Driven two-mode Jaynes–Cummings model with a Stark term and a cross-Kerr term: lowest level of a sector

A doublet (σz = ±1, σ₊ = σ₋† = |↑⟩⟨↓|) couples to untruncated oscillators a and b. In units of a's quantum,
H = a†a + b†b + 1.5σz + 0.25σz a†a + 0.1a†a b†b + 0.3(abσ₊ + a†b†σ₋) + 1.5(σ₊ + σ₋).
Enclose the lowest energy E among the states that H connects to |1,0,↓⟩ (one quantum in a, none in b).

Bounds are rounded outwards (lower ones down, upper ones up). Gaps, misses and percentage errors come from the printed numbers.

abσ₊ annihilates |1,0,↓⟩, and σ₊ and a†b†σ₋ alternately generate |1,0,↓⟩, |1,0,↑⟩, |2,1,↓⟩, |2,1,↑⟩, |3,2,↓⟩, …. In this chain d(n) = ⟨n|H|n⟩ and β(n) = ⟨n−1|H|n⟩², counting sites from 0.
|j+1,j,↓⟩: d(2j) = (j+1) + j − 1.5 − 0.25(j+1) + 0.1j(j+1) = 0.1j² + 1.85j − 0.75, β(2j) = 0.09j(j+1).
|j+1,j,↑⟩: d(2j+1) = (j+1) + j + 1.5 + 0.25(j+1) + 0.1j(j+1) = 0.1j² + 2.35j + 2.75, β(2j+1) = 2.25.
Thus d = −0.75, 2.75, 1.2, 5.2, 3.35, 7.85, 5.7, 10.7, … and β = 0, 2.25, 0.18, 2.25, 0.54, 2.25, 1.08, 2.25, ….

For any weight q > 0, a link can lower the energy by at most qψ(n)² + (β/q)ψ(n−1)², by a completed square. So H ≥ diag R, with R(n) = d(n) − q(n) − β(n+1)/q(n+1) and q(0) = 0. The weights q(2j) = 0.9(j+1) and q(2j+1) = 4 give, for n ≥ 1,
R(2j) = 0.1j² + 1.85j − 0.75 − 0.9(j+1) − 0.5625 = 0.1j² + 0.95j − 2.2125,
R(2j+1) = 0.1j² + 2.35j + 2.75 − 4 − 0.1(j+1) = 0.1j² + 2.25j − 1.35.
So R = −1.3125, −1.35, −1.1625, 1, 0.0875, … and E ≥ R(1) = −1.35.

Now keep sites 0 to 3 exact. For the tail, q(2j) = j+1 and q(2j+1) = 6.25 give, for n ≥ 1,
R(2j) = 0.1j² + 1.85j − 0.75 − (j+1) − 0.36 = 0.1j² + 0.85j − 2.11,
R(2j+1) = 0.1j² + 2.35j + 2.75 − 6.25 − 0.09(j+1) = 0.1j² + 2.26j − 3.59.
Beyond site 3, R(n) ≥ R(4) = −0.01 ≥ x = −1.317, so there the pivots of H − x, eliminated inwards by p(n) = d(n) − x − β(n+1)/p(n+1), are at least q(n). From q(4) = 3, rounding down:
p(3): 6.517 − 0.54/3 → 6.337
p(2): 2.517 − 2.25/6.337 → 2.161
p(1): 4.067 − 0.18/2.161 → 3.983
p(0): 0.567 − 2.25/3.983 → 0.002
All are positive, so E ≥ −1.317. The state ψ = (50, −19, 4, −1) has Σψ² = 2878 and Σdψ² = −1875 + 992.75 + 19.2 + 5.2 = −857.85, and the links subtract 2(950√2.25 + 76√0.18 + 4√2.25) ≥ 2926.4, so ⟨H⟩ ≤ (−857.85 − 2926.4)/2878 ≤ −1.314.

The coupling lowers the level by S = d(0) − E ≈ 0.565. Each row is a separate certificate, whose pivots keep more digits than the worked ones.
last site kept | lower (pivots) | upper (chain cut there) | gap/S | time
1 | −1.316 | −1.304 | 0.021 | 3 ms
2 | −1.3152 | −1.3136 | 0.0028 | 3 ms
3 | −1.315080 | −1.315032 | 8.5e-5 | 4 ms
4 | −1.3150648 | −1.3150622 | 4.6e-6 | 5 ms
5 | −1.315063976 | −1.315063921 | 9.7e-8 | 4 ms

The bound −1.35 misses by 6.2% of S, of which 97.9% is ⟨R⟩ − R(1) and 2.1% the dropped squares. Uncertified, ⟨a†a⟩ ≈ 1.01, ⟨b†b⟩ ≈ 0.00503 and ⟨σz⟩ ≈ −0.752.

Second-order perturbation theory about site 0 gives −0.75 − 2.25/3.5 ≈ −1.393, which is too low by 14% of S. Fourth order adds (2.25/3.5²)(2.25/3.5 − 0.18/1.95) ≈ 0.101, and the sum, −1.292, is too high by 4.1% of S.

With the couplings scaled by λ, new round weights, and the miss and S taken from each row's upper bound:
λ | bound from the least R | E | its miss/S
0.25 | −0.8063 | [−0.7898, −0.7897] | 42%
0.5 | −0.9375 | [−0.9049, −0.9048] | 21%
1.5 | −1.9525 | [−1.8847, −1.8846] | 6.0%
2 | −2.6100 | [−2.5464, −2.5463] | 3.5%
3 | −4.150 | [−4.022, −4.021] | 3.9%